The ground-state spin of spins 3/2 and 2 on a ring of 10 with one edge capped

Sites 1, 2, 3, 10 have spin s = 3/2; sites 4…9, 11 have spin s = 2. H = Σ J Sᵢ·Sⱼ over 12 bonds:
J = 3 on 3–4, 9–10
J = 2 on 1–11, 2–11, 4–5, 6–7, 8–9
J = 1 on 1–2, 1–10, 2–3, 5–6, 7–8
Without diagonalizing, which total spin from 0 to 20 has the least energy E(S)? M is the total Sᶻ.

Bounds, including those in the coupled state's steps, are rounded outwards (lower ones down, upper ones up). Differences and the percentage come from the printed bounds.

Lieb–Mattis fails on the loop 1–2–11–1, with its 3 antiferromagnetic bonds. A best collinear state turns 3, 5, 7, 9, 11 down and frustrates 1–2, 1–10, for an energy −68.75 + 2×4.5 = −59.75 and |M| = 1.

S(A) sums the spins on the sites A, and a ⊗ b → c gives the sizes of two spins and of their sum. In a coupled state Sᵢ acts as gᵢS(A) (projection theorem), with g = 1 at first. Joining A to B adds the energy K times the product S(A)·S(B), where K = Σ J gᵢgⱼ over the bonds between them:
  Align S(1,2) to 3: g = 1/2, inner bonds 1×2.25 = 2.25.
  Align S(3,5) to 7/2: g = 3/7 for s = 3/2 and 4/7 for s = 2.
  Align S(8,10) to 7/2: g = 3/7 for s = 3/2 and 4/7 for s = 2.
  S(8,10) with S₉, 7/2 ⊗ 2 → 3/2: product (3.75 − 15.75 − 6)/2 = −9, K = 2×(4/7) + 3×(3/7) = 17/7, energy −153/7; g scales by (15.75 − 9)/3.75 = 9/5 and −4/5.
  S₆ with S(8,9,10), 2 ⊗ 3/2 → 7/2: product (15.75 − 6 − 3.75)/2 = 3, K = 0, energy 0; g scales by (6 + 3)/15.75 = 4/7 and 3/7.
  S(6,8,9,10) with S₇, 7/2 ⊗ 2 → 3/2: product (3.75 − 15.75 − 6)/2 = −9, K = 2×(4/7) + 1×(108/245) = 388/245, energy −3492/245; g scales by (15.75 − 9)/3.75 = 9/5 and −4/5.
  S(1,2) with S₁₁, 3 ⊗ 2 → 1: product (2 − 12 − 6)/2 = −8, K = 2×2×(1/2) = 2, energy −16; g scales by (12 − 8)/2 = 2 and −1.
  S(1,2,11) with S(6…10), 1 ⊗ 3/2 → 3/2: product (3.75 − 2 − 3.75)/2 = −1, K = 1×(729/1225) = 729/1225, energy −729/1225; g scales by (2 − 1)/3.75 = 4/15 and 11/15.
  S(3,5) with S₄, 7/2 ⊗ 2 → 3/2: product (3.75 − 15.75 − 6)/2 = −9, K = 3×(3/7) + 2×(4/7) = 17/7, energy −153/7; g scales by (15.75 − 9)/3.75 = 9/5 and −4/5.
  S(1,2,6…11) with S(3,4,5), 3/2 ⊗ 3/2 → 0: product (0 − 3.75 − 3.75)/2 = −3.75, K = 1×(4/15)×(27/35) + 1×(132/175)×(36/35) = 6012/6125, energy < −3.6808.
So min E ≤ 2.25 − 2×153/7 − 3492/245 − 16 − 729/1225 − 3.6808 < −75.993, with S = 0. A matrix-product state certifies E(0) ≤ −79.459. Any sector with a lower bound above that is out.

Split H − 4.4M into solvable pieces, whose minima add up to a lower bound. M′ is a piece's own M:
  0.6 S₁·S₁₀ − 0.6M′ is least at 3/2 ⊗ 3/2 → 0: 0.6×(−3.75) − 0.6×0 = −2.25; likewise S₂·S₃
  0.4 S₁·S₁₁ − 0.6M′ is least at 3/2 ⊗ 2 → 1/2: 0.4×(−4.5) − 0.6×(1/2) = −2.1; likewise S₂·S₁₁
  1.2 S₃·S₄ − 1.8M′ is least at 3/2 ⊗ 2 → 1/2: 1.2×(−4.5) − 1.8×(1/2) = −6.3; likewise S₉·S₁₀
  0.6 S₄·S₅ − 0.6M′ is least at 2 ⊗ 2 → 0: 0.6×(−6) − 0.6×0 = −3.6; likewise S₈·S₉
  S₅·S₆ − 1.8M′ is least at 2 ⊗ 2 → 1: −5 − 1.8×1 = −6.8; likewise S₇·S₈
  2 S₆·S₇ − 2.6M′ is least at 2 ⊗ 2 → 1: 2×(−5) − 2.6×1 = −12.6
  0.4 S₃·S(2,4) is least at 3/2 ⊗ 7/2 → 2: 0.4×(−6.75) = −2.7; likewise S₁₀·S(1,9)
  1.4 S₄·S(3,5) − 2M′ is least at 2 ⊗ 7/2 → 3/2: 1.4×(−9) − 2×(3/2) = −15.6; likewise S₉·S(8,10)
  0.6 S₁₁·S(1,2) − 1.2M′ is least at 2 ⊗ 3 → 1: 0.6×(−8) − 1.2×1 = −6
  0.5 S(1,2,11)² − 2M′ is least at spin 1: 0.5×2 − 2×1 = −1
Bonds in several pieces get their full J: 0.6 + 0.4 = 1 on 1–10; 1 + 0.6 + 0.4 = 2 on 1–11; 1.4 + 1.2 + 0.4 = 3 on 3–4; 1.4 + 0.6 = 2 on 4–5 (and bonds equivalent by symmetry). The pieces' fields total 2 + 1.2 + 2×0.6 = 4.4 on 1, 2, 11; 2 + 1.8 + 0.6 = 4.4 on 3, 4, 5, 8, 9, 10; 2.6 + 1.8 = 4.4 on 6, 7. Subtract the squares' s(s+1) terms, 6.75. The sum is −2×2.25 − 2×2.1 − 2×6.3 − 2×3.6 − 2×6.8 − 12.6 − 2×2.7 − 2×15.6 − 6 − 1 − 6.75 = −105.05, so at M = S, E(S) ≥ −105.05 + 4.4S. That reaches −79.459 at S ≈ 5.82, and excludes S ≥ 6.

A moment bound minimizes ⟨H⟩ requiring only ⟨O†O⟩ ≥ 0 for spin polynomials O of a given degree (at degree 3, scalars and vectors on connected sites), and that S² acts as S(S+1) in the moments used. Optimality adds two facts about a sector's lowest state: ⟨[H, Sᵢ·Sⱼ×Sₖ]⟩ = 0, and ⟨[O, [H, O]]⟩ ≥ 0 for O = Σ c Sᵢ·Sⱼ. Certified bounds on E(S) (costs are for S = 0), with a dash where one wasn't run:
S | multiplets | degree 1 (30 moments, <0.1 s) ≥ | degree 2 (820, 0.9 s) ≥ | + optimality (820, 1 s) ≥ | + degree 3 (1709, 3 s) ≥ | trial ≤
0 | 44,005 | −96.745 | −79.848 | −79.775 | −79.551 | −79.459
1 | 125,915 | −96.330 | −79.386 | −79.285 | −79.033 | −78.755
2 | 190,860 | −95.123 | −78.292 | – | – | –
3 | 231,595 | −93.302 | −76.558 | – | – | –
4 | 245,751 | −90.858 | −74.076 | – | – | –
5 | 235,775 | −87.780 | −70.745 | – | – | –
The spins not listed are already excluded.

Degree 1 removes none; degree 2 removes S = 1 to 5. E(0) is enclosed to 0.092 (0.12% of 79.459). So the ground state has S = 0, and not the collinear 1. The lowest level of another spin lies between −79.033 + 79.459 = 0.426 and −78.755 + 79.551 = 0.796 higher.

Uncertified, symmetrized ⟨Sᵢ·Sⱼ⟩ at S = 0 in the last relaxation (trial state in brackets), for one bond of each symmetry class: 1.46 (1.48) on 1–2, −2.05 (−2.03) on 1–10, −3.71 (−3.71) on 1–11, −3.99 (−3.99) on 3–4, −4.81 (−4.81) on 4–5, −4.33 (−4.32) on 5–6, −5.13 (−5.13) on 6–7.